A two-dimensional exciton moving across a magnetic field

An electron and a hole with mass ratio m_h/m_e = 4 have pseudomomentum K = 2.5 across a field B = 10, which puts their guiding centres K/B = 0.25 apart. In units with reduced mass and Coulomb coupling 1, their relative motion has H = ½(p + A)² + 8(x − 0.25)² + 8y² − 1/r, with A = (−3y, 3x). Enclose E, the lowest level, in the 2D continuum.

Bounds, including intermediate ones, are rounded outwards (lower ones down, upper ones up). Gaps and percentages come from the printed numbers.

Expanded, H = H₀ − 1/r with H₀ = ½p² + 12.5r² − 4x + 3L_z + 0.5. Its normal modes have Ω⁴ − 68Ω² + 256 = 0, or Ω = 2 and 8. So its spectrum starts at E₀ = 5.

By the diamagnetic inequality, 0.335(p + A)² − 1/r ≥ −2/0.67. The rest of H is at least 2.502, so E ≥ −0.484. Giving 0.24p² to the attraction puts its level n = 1/2 at −2/0.48. Then H₀ − 0.24p² has Ω⁴ − 44Ω² + 16 = 0, or Ω = 0.6056 and 6.606; and a classical minimum of −0.54, so it's at least 3.065. Together, E ≥ −1.102. From above, the trial function e^(−λr) with n, m = 1/2, 0 has ⟨H⟩ = 0.5λ² − 2λ + 0.5 + 18.75/λ², and λ = 3.2 gives E ≤ 1.052.

To prove E ≥ ε, show that H − ε has no negative eigenvalue. For a share t of the kinetic energy, write H − ε = [t(p² + λ²)/2 − 1/r] + W. The bracket is diagonal in the Sturmians, which are Coulomb functions with the common exponent λ and ⟨1/r⟩ = 1. Its entries are tλn − 1, with n = radial nodes + |m| + ½, so only the first few are negative. If W ≥ 0, then W ≥ WP(PWP)⁻¹PW for any projector P (Aronszajn), and with P on a few Sturmians that leaves a finite matrix. For one function φ, with w = ⟨s, Wφ⟩ on each Sturmian s, the determinant changes sign, so that one negative eigenvalue is lifted, if ⟨φ, Wφ⟩ + Σw²/(tλn − 1) < 0. Sturmians left out of a table have w = 0.

Take t = 0.4, λ = 4 and ε = 0.33. Then H₀ − 0.2p² has Ω⁴ − 48Ω² + 36 = 0, or Ω = 0.87298 and 6.8730; and a classical minimum of −0.3, so it's at least 3.5729. That is at least ε + tλ²/2 = 3.53, so W ≥ 0. For the single Sturmian φ with n, m = 1/2, 0, which L_z annihilates,
  Wφ = [1.2/r − 7.83 + 12.5r² − 4x]φ.
The table has each operator's element between s and φ at λ = 1. By scaling, w is their sum with the weights −7.83/4 = −1.9575, 12.5/4³ ≈ 0.19531 and −4/4² = −0.25, plus 1.2 for s = φ.
s (n, m) | overlap | r² | x | w | tλn − 1 | w²/(tλn − 1)
1/2, 0 | 1/2 | 3/4 | 0 | 0.36773 | −0.2 | −0.67613
3/2, 0 | −1/2 | −9/4 | 0 | 0.53930 | 1.4 | 0.20775
3/2, 1 | 0 | 0 | 3√2/8 | −0.13258 | 1.4 | 0.012555
3/2, −1 | 0 | 0 | 3√2/8 | −0.13258 | 1.4 | 0.012555
5/2, 0 | 0 | 9/4 | 0 | 0.43945 | 3 | 0.064372
5/2, 1 | 0 | 0 | −√6/8 | 0.076547 | 3 | 0.00195
5/2, −1 | 0 | 0 | −√6/8 | 0.076547 | 3 | 0.00195
7/2, 0 | 0 | −3/4 | 0 | −0.14648 | 4.6 | 0.0046644
The last column and ⟨φ, Wφ⟩ = 0.36773 add up to −0.0026 < 0. That lifts the bracket's only negative entry, so E ≥ 0.33.

A mixture φ = Σ c·s does better, at t = 0.28, λ = 5 and ε = 0.41. Then H₀ − 0.14p² has Ω⁴ − 54Ω² + 81 = 0, or Ω = 1.2426 and 7.2426; and a classical minimum of −0.14, so it's at least 4.1026. That covers ε + tλ²/2 = 3.91. With ⟨X⟩ for ⟨s, Xφ⟩ at λ = 5,
  w = ⟨s, Wφ⟩ = 3.6·n·c − 12.41⟨1⟩ + 12.5⟨r²⟩ − 4⟨x⟩, as L_z annihilates φ.
s (n, m) | c | ⟨1⟩ | ⟨r²⟩ | ⟨x⟩ | w | tλn − 1 | w²/(tλn − 1)
1/2, 0 | 5 | 0.60000 | 0.048000 | 0 | 2.1540 | −0.3 | −15.466
3/2, 0 | −1 | −0.80000 | −0.16800 | 0 | 2.4280 | 1.1 | 5.3593
3/2, 1 | 0 | 0 | 0 | 0.169706 | −0.67882 | 1.1 | 0.41891
3/2, −1 | 0 | 0 | 0 | 0.169706 | −0.67882 | 1.1 | 0.41891
5/2, 0 | 0 | 0.20000 | 0.21600 | 0 | 0.21800 | 2.5 | 0.0190
5/2, 1 | 0 | 0 | 0 | −0.14697 | 0.58788 | 2.5 | 0.13824
5/2, −1 | 0 | 0 | 0 | −0.14697 | 0.58788 | 2.5 | 0.13824
7/2, 0 | 0 | 0 | −0.12000 | 0 | −1.5000 | 3.9 | 0.57692
7/2, 1 | 0 | 0 | 0 | 0.034641 | −0.13856 | 3.9 | 0.00492
7/2, −1 | 0 | 0 | 0 | 0.034641 | −0.13856 | 3.9 | 0.00492
9/2, 0 | 0 | 0 | 0.024000 | 0 | 0.30000 | 5.3 | 0.0170
Here Σ cw = 8.342 and the last column sums to −8.370. Their total is negative, so E ≥ 0.41.

Now P takes all Sturmians with n ≤ N. The upper bound is Rayleigh–Ritz's in the same shells, with its own λ, and both are checked in interval arithmetic.
N | functions | λ | t | lower | upper | gap/binding | seconds, given λ
1/2 | 1 | 4 | 0.4 | 0.33 | 1.09 | 0.17 | 0.01
3/2 | 4 | 5.5 | 0.247 | 0.476 | 0.66 | 0.041 | 0.03
5/2 | 9 | 4 | 0.39 | 0.499 | 0.570 | 0.016 | 0.01
9/2 | 25 | 6 | 0.212 | 0.5301 | 0.5339 | 8.5e-4 | 0.02
13/2 | 49 | 8 | 0.1278 | 0.53244 | 0.532666 | 5.1e-5 | 0.05
19/2 | 100 | 8 | 0.1278 | 0.5326141 | 0.53261925 | 1.2e-6 | 0.1
27/2 | 196 | 10 | 0.084 | 0.5326186480 | 0.5326186554 | 1.7e-9 | 0.08
The binding energy obeys 4.4673813446 ≤ E₀ − E ≤ 4.4673813520, and relative gaps use its lower end. The earlier lower bounds fall short of the best upper one by 23% (diamagnetic inequality), 37% (shared kinetic energy), 4.5% (one-function projection) and 2.7% (mixture).

Perturbation theory from −2 adds 5.1875 at first order, and −24.26 (|m| = 0) and −1.3125 (|m| = 1) at second order. Its total, −22.4, is below the best lower bound by 513% of the binding energy.

Keeping only the lowest angular momenta, at N = 13/2 and the same λ, with t searched afresh:
max abs(m) | its weight in ψ at N = 27/2 (uncertified) | lower | upper
0 | 0.9728 | 0.483 | 0.69
1 | 0.0265 | 0.53167 | 0.5371
2 | 6.1e-4 | 0.53243 | 0.53281
3 | 1.5e-5 | 0.53243 | 0.532670
4 | 3.5e-7 | 0.53244 | 0.532666

The best Ritz function's moments (uncertified), with the first trial's in brackets, are ⟨1/r⟩ ≈ 5.65 (6.40), ⟨x²⟩ ≈ 0.0722 (0.0732), ⟨y²⟩ ≈ 0.0631 (0.0732), ⟨x⟩ ≈ 0.0781 (0) and ⟨L_z⟩ ≈ −0.0193 (0).

Varying K/B, which leaves E₀ the same:
K/B | binding at least | at most
0.025 | 4.8116 | 4.8117
0.15 | 4.6890 | 4.6891
0.25 | 4.4673 | 4.4674
0.325 | 4.2322 | 4.2323

The lowest level of H + gx is concave in g, and its slope is the mean ⟨x⟩. So the chords between lower bounds at ±g and E ≤ 0.5326186554 enclose that mean.
g | lower at g | lower at −g | mean ≥ | ≤
1 | 0.6001877599 | 0.4433711021 | 0.067 | 0.090
0.1 | 0.5403229975 | 0.5246980206 | 0.0770 | 0.0793
0.01 | 0.5333987872 | 0.5318363460 | 0.07801 | 0.07824
The exciton's velocity is dE/dK = 1.6·(0.25 − ⟨x⟩), so 0.27481 ≤ dE/dK ≤ 0.27519, against 0.4 without the field.